Rydberg blockade on a 15-site fragment of the face-centred cubic lattice, at detuning Δ = 3

Among 15 atoms, the blockaded pairs are 1–3, 1–4, 2–5, 2–6, 3–4, 3–7, 4–7, 4–8, 5–6, 5–8, 5–9, 6–9, 7–8, 7–10, 7–11, 8–9, 8–11, 8–12, 9–12, 9–13, 10–11, 10–14, 11–14, 12–13, 12–15, 13–15. No such pair may be doubly excited. In units of half the Rabi frequency, H = −Σ σˣᵢ − Δk on the allowed configurations, where k counts excited atoms and Δ = 3. Bound the lowest energy E₀.

Bounds, including those on Hψ/ψ, ⟨k⟩ and the cliques' levels, are rounded outwards (lower ones down, upper ones up) unless marked ≈. Widths come from the printed bounds.

Keeping the blockade only inside the cliques {1,3,4}, {2,5,6}, {7}, {8,9,12}, {10,11,14}, {13,15} enlarges the space, which can only lower the energy. Each clique is then a superatom whose drive grows as √size, with lowest level −(3 + √(9 + 4×3))/2 > −3.792, −(3 + √(9 + 4×2))/2 > −3.562 and −(3 + √(9 + 4×1))/2 > −3.303, so E₀ ≥ −4×3.792 − 3.562 − 3.303 = −22.033.

Off-diagonal elements are ≤ 0, so E₀ ≥ min Hψ/ψ for any ψ > 0 (Barta). The N(k) configurations with k excitations leave at most F(k) atoms free to be excited. Take ψ = 1.47ᵏ. Then Hψ/ψ (last column) is lowest for an excited set that leaves the most free:
k | N | such a set | its free atoms | F | −k/1.47 − 3k − 1.47F ≥
0 | 1 | {} | {1…15} | 15 | −22.05
1 | 15 | {1} | {2,5…15} | 12 | −21.33
2 | 79 | {1,2} | {7…15} | 9 | −20.6
3 | 180 | {1,7,14} | {2,5,6,9,12,13,15} | 7 | −21.34
4 | 167 | {1,2,7,14} | {9,12,13,15} | 4 | −20.61
5 | 38 | {1,2,7,9,14} | {15} | 1 | −19.88
6 | 1 | {1,2,7,9,14,15} | {} | 0 | −22.09
So this ψ gives E₀ ≥ −22.09. From above, ψ = 17ᵏ weights the rows by N×289ᵏ, mostly k = 5 (11.6%) and k = 6 (88.2%). The unrounded weights give ⟨k⟩ ≥ 5.880, so E₀ ≤ −(3 + 2/17)⟨k⟩ ≤ −18.33.

Now let ψ be any function of k. Barta gives E₀ ≥ −20.69 if every ratio r(k) = ψ(k+1)/ψ(k) has F(k)r(k) ≤ 20.69 − 3k − k/r(k−1). Rounding each down:
  r(0) = 20.69/15 → 1.379
  r(1) = (20.69 − 3 − 1/1.379)/12 → 1.413
  r(2) = (20.69 − 6 − 2/1.413)/9 → 1.474
  r(3) = (20.69 − 9 − 3/1.474)/7 → 1.379
  r(4) = (20.69 − 12 − 4/1.379)/4 → 1.447
  r(5) = (20.69 − 15 − 5/1.447)/1 → 2.234
and finally 20.69 − 18 − 6/2.234 ≈ 0.0042 ≥ 0. This is a tridiagonal eigenproblem with squared off-diagonals (k+1)F(k) = 15, 24, 27, 28, 20, 6. Rayleigh's upper bound replaces F(k) by its mean (k+1)N(k+1)/N(k), giving 15, 2²×79/15 ≈ 21.1, 3²×180/79 ≈ 20.5, 4²×167/180 ≈ 14.8, 5²×38/167 ≈ 5.69, 6²×1/38 ≈ 0.947.

Or each excited atom brings its own factor:
atoms | neighbours | factor | true occupation ≈
1, 2, 14, 15 | 1: {3,4} | 2.36 | 0.91
3, 6, 10, 13 | 3: {1,4,7} | 0.9 | 0.001
4, 5, 11, 12 | 4: {1,3,7,8} | 0.47 | 0.001
7, 9 | 7: {3,4,8,10,11} | 2.36 | 0.91
8 | 8: {4,5,7,9,11,12} | 0.9 | 0.001
Of the 481 configurations, none is worse than the first of these three:
  {3,6,8,10,13} excited, none free: −15 − 5/0.9 ≥ −20.556
  {1,2,7,9,14,15} excited, none free: −18 − 6/2.36 ≥ −20.543
  none excited, all free: −6×2.36 − 5×0.9 − 4×0.47 ≥ −20.540
So E₀ ≥ −20.556, against −22.09 with one factor.

Barta's and Rayleigh's bounds, each optimized separately, with parameters counted after symmetry and widths relative to the 1.8371 that driving provably gains below −18:
  ψ(k), from the two tridiagonal eigenvalues (6 parameters): [−20.6880, −18.4372], 123%
  a factor per excited atom (5 parameters): [−20.5426, −19.8355], 38%
  × a function of k (10 parameters): [−20.0259, −19.8359], 10%
  × a factor per free atom (14 parameters): [−19.8563, −19.8370], 1.1%
  × second-neighbour pair factors (21 parameters): [−19.8453, −19.8370], 0.45%
  eigenvector (all 481 configurations): [−19.8372, −19.8371]

With 21 parameters, the ψ found by minimizing ⟨H⟩ has min Hψ/ψ ≈ −22.16, while Barta's best ψ has ⟨H⟩ ≈ −19.8335.

Eigenvectors also give E₀ ≥ −18.4803 at Δ = 2.75 and −21.213 at 3.25. By concavity in Δ, the ground state's ⟨k⟩ lies between 4(19.8371 − 18.4803) = 5.4272 and 4(21.213 − 19.8371) = 5.5036. So a measurement finds the one maximum independent set with probability ≥ ⟨k⟩ − 5 ≥ 0.4272 (numerically 0.58).